Density-matrix bounds for singlet ScCl as its bond stretches, (8e, 9o)

The bond length is set to r = 1.9, 2.23, 2.7, 3.2, 3.8, 4.5 and 5.6 Å. At each point H is the Coulomb Hamiltonian of 8 electrons in the 9 natural orbitals of a ¹A₁ CASSCF/cc-pVDZ solution, with 15 inner orbitals (9 a₁, 3 b₁, 3 b₂) kept full. This finite model is defined by its integrals in double precision, and its lower bounds say nothing about the continuum.

Orbitals at 2.23 Å (C2v labels; main atomic weights; outer means beyond the valence shells):
1 (a₁): Cl 3sσ
2 (b₁), 3 (b₂): Cl 3pπ
4 (a₁): σ on Cl; Cl 3p 85%, Cl 3s 8%
5 (b₁), 6 (b₂): outer Cl dπ
7 (a₁): outer Cl dσ
8 (a₁), 9 (a₂): outer Cl dδ

E(r) is H's lowest singlet eigenvalue, in millihartree (mEh) from −1219.311 hartree. The correlation energy will mean its depth below the restricted Hartree–Fock solution of H that is reached from Φ, the closed-shell determinant of these orbitals with most weight in that state. How do the lower bounds hold up along this path, and do MP2 or coupled cluster fall below them?

Energy bounds are rounded outwards (lower ones down, upper ones up), and MP2, CCSD and CCSD(T) energies towards E. The bounds' gaps, and the percentages that follow, come from the printed numbers.

⟨H⟩ is linear in the one- and two-electron density matrices (the moments), so its minimum under conditions that every state obeys is a lower bound, here certified in interval arithmetic. The minimizing moments are called the optimum. With annihilators a, occupations n = a†a and their total N, ⟨B†B⟩ ≥ 0 for any linear combination B of monomials aa (D), a†a† (Q) or a†a (G). For aaa (T1) or a†aa (T2), the three-electron terms cancel in ⟨B†B + BB†⟩ ≥ 0. The moments are spin-invariant, and obey the sum rules ⟨X(N − 8)⟩ = ⟨XS_z⟩ = 0 for X = 1 or a†a.

Full CI gives the trial state Ψ (¹A₁), which is numerically exact, so the gaps below are the lower bounds' own slack.
r | natural occupations | weight of Φ | correlation energy | E ≤
1.9 Å | 2.00 1.97 1.97 1.97 0.02 0.02 0.02 0.01 0.01 | 0.96 | 99.6 | −35.472
2.23 Å | 2.00 1.97 1.97 1.97 0.02 0.02 0.02 0.01 0.01 | 0.96 | 96.8 | −97.261
2.7 Å | 2.00 1.98 1.98 1.97 0.02 0.02 0.02 0.01 0.01 | 0.96 | 93.4 | −70.606
3.2 Å | 2.00 1.98 1.98 1.98 0.02 0.01 0.01 0.01 0.01 | 0.96 | 90.7 | −20.883
3.8 Å | 2.00 1.98 1.98 1.98 0.02 0.01 0.01 0.01 0.01 | 0.97 | 88.9 | 27.787
4.5 Å | 2.00 1.98 1.98 1.98 0.01 0.01 0.01 0.01 0.01 | 0.97 | 88.7 | 66.078
5.6 Å | 2.00 1.98 1.98 1.98 0.01 0.01 0.01 0.01 0.01 | 0.97 | 89.4 | 101.611

Lower bounds, with each gap as a share of the correlation energy:
r | DQ | DQG | DQG+T1 | DQG+T1+T2
1.9 Å | −514 (480%) | −54.46 (19%) | −42.79 (7.3%) | −35.837 (0.37%)
2.23 Å | −556 (474%) | −115.50 (19%) | −104.29 (7.3%) | −97.593 (0.34%)
2.7 Å | −509 (469%) | −88.18 (19%) | −77.43 (7.3%) | −70.906 (0.32%)
3.2 Å | −443 (465%) | −38.50 (19%) | −27.56 (7.4%) | −21.160 (0.31%)
3.8 Å | −381 (460%) | 10.60 (19%) | 21.32 (7.3%) | 27.536 (0.28%)
4.5 Å | −338 (456%) | 49.24 (19%) | 59.69 (7.2%) | 65.840 (0.27%)
5.6 Å | −305 (455%) | 84.69 (19%) | 95.20 (7.2%) | 101.370 (0.27%)
mean seconds | 0.2 | 0.4 | 1.1 | 7.1

Next is the DQG optimum, uncertified. An eigenvalue is the least value of a condition's mean square over B with coefficients of norm 1 (– if above −10⁻⁵).
r | DQG gap | largest difference from Ψ's occupations | T1 eigenvalue | T2 eigenvalue | gap closed by T1
1.9 Å | 18.988 | 0.0069 | −0.0054 | −0.0088 | 61%
2.23 Å | 18.239 | 0.0068 | −0.0048 | −0.0079 | 61%
2.7 Å | 17.574 | 0.0068 | −0.0045 | −0.0073 | 61%
3.2 Å | 17.617 | 0.0072 | −0.0043 | −0.0069 | 62%
3.8 Å | 17.187 | 0.0072 | −0.0039 | −0.0063 | 62%
4.5 Å | 16.838 | 0.0074 | −0.0036 | −0.0059 | 62%
5.6 Å | 16.921 | 0.0077 | −0.0034 | −0.0057 | 62%

At 1.9 Å, where the DQG gap is largest in mEh, Ψ has the leading weights |222200000⟩ 0.956, |212110100⟩ 0.0040, |221101100⟩ 0.0040 (digits are occupations of that point's natural orbitals, in order). The DQG optimum violates T1, for example on orbitals 2, 3 [Cl 3pπ], 4 [σ on Cl] and 5, 6 [outer Cl dπ]. Take B₁ = a₅↑a₄↑a₂↑ and B₂ = a₆↑a₄↑a₃↑ (braces are anticommutators).
rounded mean of | Ψ | DQG
{B₁†, B₁} = n₂↑n₄↑n₅↑ + (1−n₂↑)(1−n₄↑)(1−n₅↑) = 1 − n₂↑ − n₄↑ − n₅↑ + n₂↑n₄↑ + n₂↑n₅↑ + n₄↑n₅↑ | 0.0008 | −0.0002
{B₂†, B₂} = n₃↑n₄↑n₆↑ + (1−n₃↑)(1−n₄↑)(1−n₆↑) | 0.0008 | −0.0002
{B₁†, B₂} = [n₄↑ + (1−n₄↑)]a†₂↑a†₅↑a₆↑a₃↑ = a†₂↑a†₅↑a₆↑a₃↑ | −0.0005 | −0.0014
The last column's −0.0002 for B₁ is already impossible, and the cross term makes it worse. For B = B₁ + B₂, ⟨B†B + BB†⟩ = −0.0002 − 0.0002 − 2×0.0014 = −0.0032, against 0.0006 in Ψ. Alone, this 2×2 block gives E ≥ −54.27, closing 1.0% of the gap.

That optimum also violates T2, for example on orbitals 2, 3 [Cl 3pπ], 4 [σ on Cl], 5, 6 [outer Cl dπ], 7 [outer Cl dσ] and 8 [outer Cl dδ]. Take B₁ = a†₃↓a₇↑a₆↑, B₂ = a†₂↓a₇↑a₅↑ and B₃ = a†₈↓a₇↑a₄↑.
rounded mean of | Ψ | DQG
{B₁†, B₁} = (1−n₃↓)n₆↑n₇↑ + n₃↓(1−n₆↑)(1−n₇↑) = n₃↓ − n₃↓n₆↑ − n₃↓n₇↑ + n₆↑n₇↑ | 0.9729 | 0.9718
{B₂†, B₂} = (1−n₂↓)n₅↑n₇↑ + n₂↓(1−n₅↑)(1−n₇↑) | 0.9729 | 0.9718
{B₃†, B₃} = n₄↑n₇↑(1−n₈↓) + (1−n₄↑)(1−n₇↑)n₈↓ | 0.0031 | 0.0012
{B₁†, B₂} = −[n₇↑ + (1−n₇↑)]a†₂↓a†₆↑a₅↑a₃↓ = −a†₂↓a†₆↑a₅↑a₃↓ | 0.0002 | 0.0012
{B₁†, B₃} = [n₇↑ + (1−n₇↑)]a†₆↑a†₈↓a₄↑a₃↓ = a†₆↑a†₈↓a₄↑a₃↓ | −0.0259 | −0.0355
{B₂†, B₃} = [n₇↑ + (1−n₇↑)]a†₅↑a†₈↓a₄↑a₂↓ = a†₅↑a†₈↓a₄↑a₂↓ | 0.0259 | 0.0355
For B = B₁ − B₂ + 19B₃, the last column gives ⟨B†B + BB†⟩ = 0.9718 + 0.9718 + 361×0.0012 − 2×0.0012 − 38×0.0355 − 38×0.0355 = −0.3236, against 1.0961 in Ψ. Alone, this 3×3 block gives E ≥ −54.42, closing 0.2% of the gap.

At 2.23 Å, Ψ has the leading weights |222200000⟩ 0.959, |212110100⟩ 0.0038, |221101100⟩ 0.0038. The DQG optimum violates T1, for example on orbitals 2, 3 [Cl 3pπ], 4 [σ on Cl] and 5, 6 [outer Cl dπ]. Take B₁ = a₆↑a₄↑a₃↑ and B₂ = a₅↑a₄↑a₂↑.
rounded mean of | Ψ | DQG
{B₁†, B₁} = n₃↑n₄↑n₆↑ + (1−n₃↑)(1−n₄↑)(1−n₆↑) = 1 − n₃↑ − n₄↑ − n₆↑ + n₃↑n₄↑ + n₃↑n₆↑ + n₄↑n₆↑ | 0.0007 | 0.0000
{B₂†, B₂} = n₂↑n₄↑n₅↑ + (1−n₂↑)(1−n₄↑)(1−n₅↑) | 0.0007 | 0.0000
{B₁†, B₂} = [n₄↑ + (1−n₄↑)]a†₃↑a†₆↑a₅↑a₂↑ = a†₃↑a†₆↑a₅↑a₂↑ | −0.0004 | −0.0012
In the last column B₁ has a mean square of about zero, which by Cauchy–Schwarz leaves no room for such a cross term. For B = B₁ + B₂, ⟨B†B + BB†⟩ = 0.0000 + 0.0000 − 2×0.0012 = −0.0024, against 0.0006 in Ψ. Alone, this 2×2 block gives E ≥ −115.35, closing 0.8% of the gap.

That optimum also violates T2, for example on orbitals 2, 3 [Cl 3pπ], 4 [σ on Cl], 5, 6 [outer Cl dπ], 7 [outer Cl dσ] and 8 [outer Cl dδ]. Take B₁ = a†₂↓a₇↑a₅↑, B₂ = a†₃↓a₇↑a₆↑ and B₃ = a†₈↓a₇↑a₄↑.
rounded mean of | Ψ | DQG
{B₁†, B₁} = (1−n₂↓)n₅↑n₇↑ + n₂↓(1−n₅↑)(1−n₇↑) = n₂↓ − n₂↓n₅↑ − n₂↓n₇↑ + n₅↑n₇↑ | 0.9745 | 0.9734
{B₂†, B₂} = (1−n₃↓)n₆↑n₇↑ + n₃↓(1−n₆↑)(1−n₇↑) | 0.9745 | 0.9734
{B₃†, B₃} = n₄↑n₇↑(1−n₈↓) + (1−n₄↑)(1−n₇↑)n₈↓ | 0.0029 | 0.0009
{B₁†, B₂} = −[n₇↑ + (1−n₇↑)]a†₃↓a†₅↑a₆↑a₂↓ = −a†₃↓a†₅↑a₆↑a₂↓ | 0.0001 | 0.0007
{B₁†, B₃} = [n₇↑ + (1−n₇↑)]a†₅↑a†₈↓a₄↑a₂↓ = a†₅↑a†₈↓a₄↑a₂↓ | −0.0250 | −0.0337
{B₂†, B₃} = [n₇↑ + (1−n₇↑)]a†₆↑a†₈↓a₄↑a₃↓ = a†₆↑a†₈↓a₄↑a₃↓ | 0.0250 | 0.0337
For B = B₁ − B₂ + 20B₃, the last column gives ⟨B†B + BB†⟩ = 0.9734 + 0.9734 + 400×0.0009 − 2×0.0007 − 40×0.0337 − 40×0.0337 = −0.3906, against 1.1088 in Ψ. Alone, this 3×3 block gives E ≥ −115.46, closing 0.2% of the gap.

At 5.6 Å, Ψ has the leading weights |222200000⟩ 0.967, |221111000⟩ 0.0033, |211200110⟩ 0.0027. The DQG optimum violates T1, for example on orbitals 2 [Cl 3pσ], 3, 4 [Cl 3pπ], 6 [outer Cl dδ] and 8 [outer Cl dπ]. Take B₁ = a₆↑a₄↑a₃↑ and B₂ = a₈↑a₃↑a₂↑.
rounded mean of | Ψ | DQG
{B₁†, B₁} = n₃↑n₄↑n₆↑ + (1−n₃↑)(1−n₄↑)(1−n₆↑) = 1 − n₃↑ − n₄↑ − n₆↑ + n₃↑n₄↑ + n₃↑n₆↑ + n₄↑n₆↑ | 0.0007 | 0.0003
{B₂†, B₂} = n₂↑n₃↑n₈↑ + (1−n₂↑)(1−n₃↑)(1−n₈↑) | 0.0007 | 0.0003
{B₁†, B₂} = −[n₃↑ + (1−n₃↑)]a†₄↑a†₆↑a₈↑a₂↑ = −a†₄↑a†₆↑a₈↑a₂↑ | −0.0004 | −0.0008
In the last column the cross term's size exceeds the Cauchy–Schwarz limit √(0.0003×0.0003) = 0.0003. For B = B₁ + B₂, ⟨B†B + BB†⟩ = 0.0003 + 0.0003 − 2×0.0008 = −0.0010, against 0.0006 in Ψ. Alone, this 2×2 block, the better of two tried, gives E ≥ 84.73, closing 0.2% of the gap.

MP2, CCSD (iterated from the CISD amplitudes) and CCSD(T) are floating-point values for the same H, on the restricted Hartree–Fock solution that Φ relaxes to.
r | HOMO–LUMO gap (hartree) | MP2 | CCSD | CCSD(T)
1.9 Å | 1.10 | −25.9 | −34.50 | −35.20
2.23 Å | 1.15 | −88.2 | −96.38 | −97.02
2.7 Å | 1.13 | −61.9 | −69.82 | −70.40
3.2 Å | 1.14 | −12.4 | −20.16 | −20.697
3.8 Å | 1.25 | 35.9 | 28.44 | 27.951
4.5 Å | 1.38 | 74.0 | 66.69 | 66.231
5.6 Å | 1.44 | 109.4 | 102.21 | 101.762
All the values shown lie above the upper bounds, and so above E.

One point's lower bound and another's upper bound enclose E(5.6 Å) − E(2.23 Å), which the trial energies put at 198.872.
conditions | at least | at most | width over that
DQG | 84.69 − (−97.261) = 181.951 | 101.611 − (−115.50) = 217.111 | 18%
DQG+T1 | 95.20 − (−97.261) = 192.461 | 101.611 − (−104.29) = 205.901 | 6.8%
DQG+T1+T2 | 101.370 − (−97.261) = 198.631 | 101.611 − (−97.593) = 199.204 | 0.29%
DQG proves that 2.23 Å is the lowest of these points in this orbital space, whereas DQ cannot rule out 1.9 Å, 2.7 Å, 3.2 Å, 3.8 Å, 4.5 Å or 5.6 Å.